The order of the levels of the field of a Gaussian charge

In the continuum in three dimensions, H = −½∇² + V(r) in atomic units, with V(r) = −erf(0.02r)/r. A level's label starts with its number of radial nodes plus ℓ + 1. In what order do the lowest levels come, and how short a proof does each step have?

Bounds are rounded outwards (lower ones down, upper ones up), and each staircase's heights away from the curve that it bounds, sometimes with an extra margin. Gaps between levels come from the printed numbers.

At a fixed energy ε, w = √r times the radial function obeys w″ = Qw in the variable ln r, with Q = (ℓ + ½)² + 2r²(V − ε). By Sturm's theorem its zeros count the sector's levels below ε, and raising Q can only remove zeros. So a staircase above Q can prove that one level is below ε, and a staircase below Q that the next is above. The table lists consecutive levels from a validated integration, with the running number of states, not counting spin. It then gives the gap to the next level, between the middles of their intervals and relative to the lower one's binding energy, a separating ε, and the fewest steps found for the two staircases, with at most 60 each and round radii.

level | E between | states | gap | ε | steps
1s | −0.01912 and −0.01911 | 1 | 11% | −0.018 | 7 + 3
2p | −0.01697 and −0.01696 | 4 | 11% | −0.016 | 7 + 11
2s | −0.015116 and −0.015115 | 5 | 1.1% | – | none found
3d | −0.014944 and −0.014943 | 10 | 11% | −0.0141 | 8 + 11
3p | −0.013339 and −0.013338 | 13 | 2.1% | −0.01314 | 57 + 46
4f | −0.013058 and −0.013057 | 20 | 9.2% | −0.0127 | 14 + 17
3s | −0.011855 and −0.011854 | 21 | 1.4% | – | none found
4d | −0.011693 and −0.011692 | 26 | 3.3% | −0.01143 | 34 + 26
5g | −0.011311 and −0.011310 | 35 | – | – | –

Three of these pairs of staircases are written out below. On a step of height ±k², let a be k times its length in ln r. Then y = w′/w becomes k(y + k tanh a)/(k + y tanh a) for +k², and k(y − k tan a)/(k + y tan a) for −k². A finite first step starts w at y = k, and the last step adds a zero if it's entered with y < −k. A wall is an infinitely high step, which starts w at zero or ends the count. Each row gives the radius where a step ends, its height (proved in interval arithmetic), a, the new y and the zeros so far. The proof itself uses unrounded a and y.

For 2p < −0.016, Q = 2.25 + 0.032r² − 2r erf(0.02r), and a staircase above Q must give at least one zero:
r | height | a | y | zeros
15 | 2.26 | – | 1.503 | 0
21.5 | −0.4 | 0.2277 | 0.8749 | 0
28 | −2.6 | 0.4259 | 0.1150 | 0
45 | −4.67 | 1.025 | −3.168 | 0
55 | 2.23 | 0.2997 | −7.143 | 0
76 | 39.89 | 2.043 | 11.08 | 1
∞ | wall | – | – | 1

For 2s > −0.016, Q = 0.25 + 0.032r² − 2r erf(0.02r), and a staircase below Q must give at most one zero:
r | height | a | y | zeros
2.75 | 0.15 | – | 0.3873 | 0
5.3 | −0.12 | 0.2273 | 0.2441 | 0
7.6 | −0.49 | 0.2523 | 0.05836 | 0
10 | −1.01 | 0.2758 | −0.2224 | 0
12.5 | −1.66 | 0.2875 | −0.6358 | 0
15.5 | −2.57 | 0.3448 | −1.413 | 0
20 | −4.09 | 0.5155 | −4.236 | 0
50 | −8.09 | 2.606 | −1.353 | 1
60 | −4.03 | 0.3660 | −2.862 | 1
74 | 6.21 | 0.5226 | −3.711 | 1
∞ | 32.86 | – | k ≈ 5.732 | 1

For 3d < −0.0141, Q = 6.25 + 0.0282r² − 2r erf(0.02r), and a staircase above Q must give at least one zero:
r | height | a | y | zeros
18.5 | 6.26 | – | 2.502 | 0
24.5 | 1.14 | 0.2999 | 1.672 | 0
30 | −1.89 | 0.2784 | 0.9490 | 0
35 | −4.6 | 0.3306 | 0.1848 | 0
52 | −6.65 | 1.021 | −3.601 | 0
62 | 0.51 | 0.1256 | −9.495 | 0
86 | 45.4 | 2.205 | 7.777 | 1
∞ | wall | – | – | 1

For 3p > −0.0141, Q = 2.25 + 0.0282r² − 2r erf(0.02r), and a staircase below Q must give at most one zero:
r | height | a | y | zeros
8.3 | 1.1 | – | 1.049 | 0
12 | −0.1 | 0.1166 | 0.7287 | 0
15.5 | −1.5 | 0.3135 | 0.2781 | 0
18.5 | −2.9 | 0.3013 | −0.2390 | 0
22.5 | −4.9 | 0.4333 | −1.329 | 0
27 | −7.2 | 0.4892 | −3.746 | 0
57 | −12.4 | 2.631 | −1.112 | 1
64 | −8 | 0.3276 | −2.393 | 1
73 | −1.3 | 0.1500 | −3.758 | 1
87 | 12.2 | 0.6128 | −4.487 | 1
∞ | 44.1 | – | k ≈ 6.641 | 1

For 4f < −0.0127, Q = 12.25 + 0.0254r² − 2r erf(0.02r), and a staircase above Q must give at least one zero:
r | height | a | y | zeros
20 | 12.26 | – | 3.501 | 0
25.5 | 5.28 | 0.5582 | 2.633 | 0
29.5 | 1.78 | 0.1944 | 2.095 | 0
33 | −0.8 | 0.1003 | 1.623 | 0
36 | −2.94 | 0.1492 | 1.195 | 0
40 | −4.61 | 0.2262 | 0.6213 | 0
44 | −6.47 | 0.2424 | −0.007330 | 0
55 | −7.73 | 0.6204 | −1.998 | 0
60 | −5.54 | 0.2048 | −3.019 | 0
65 | −1.85 | 0.1089 | −4.182 | 0
71 | 4.63 | 0.1900 | −5.948 | 0
80 | 18.6 | 0.5147 | −11.26 | 0
105 | 82.92 | 2.476 | 10.41 | 1
∞ | wall | – | – | 1

For 3s > −0.0127, Q = 0.25 + 0.0254r² − 2r erf(0.02r), and a staircase below Q must give at most two zeros:
r | height | a | y | zeros
1.55 | 0.2 | – | 0.4472 | 0
4.2 | −0.1 | 0.3152 | 0.2355 | 0
5.7 | −0.4 | 0.1931 | 0.1042 | 0
7.3 | −0.8 | 0.2213 | −0.09454 | 0
9.4 | −1.5 | 0.3097 | −0.4987 | 0
11.5 | −2.3 | 0.3058 | −1.091 | 0
14 | −3.4 | 0.3627 | −2.309 | 0
17.5 | −5.3 | 0.5137 | −8.310 | 0
28 | −11.9 | 1.621 | 1.232 | 1
32 | −14.4 | 0.5067 | −0.7412 | 1
37 | −17.2 | 0.6021 | −4.094 | 1
62 | −20.6 | 2.343 | 0.2939 | 2
68 | −16.3 | 0.3729 | −1.250 | 2
75 | −10.9 | 0.3235 | −2.700 | 2
82 | −1.8 | 0.1197 | −3.775 | 2
93 | 10.3 | 0.4040 | −4.634 | 2
∞ | 35.5 | – | k ≈ 5.958 | 2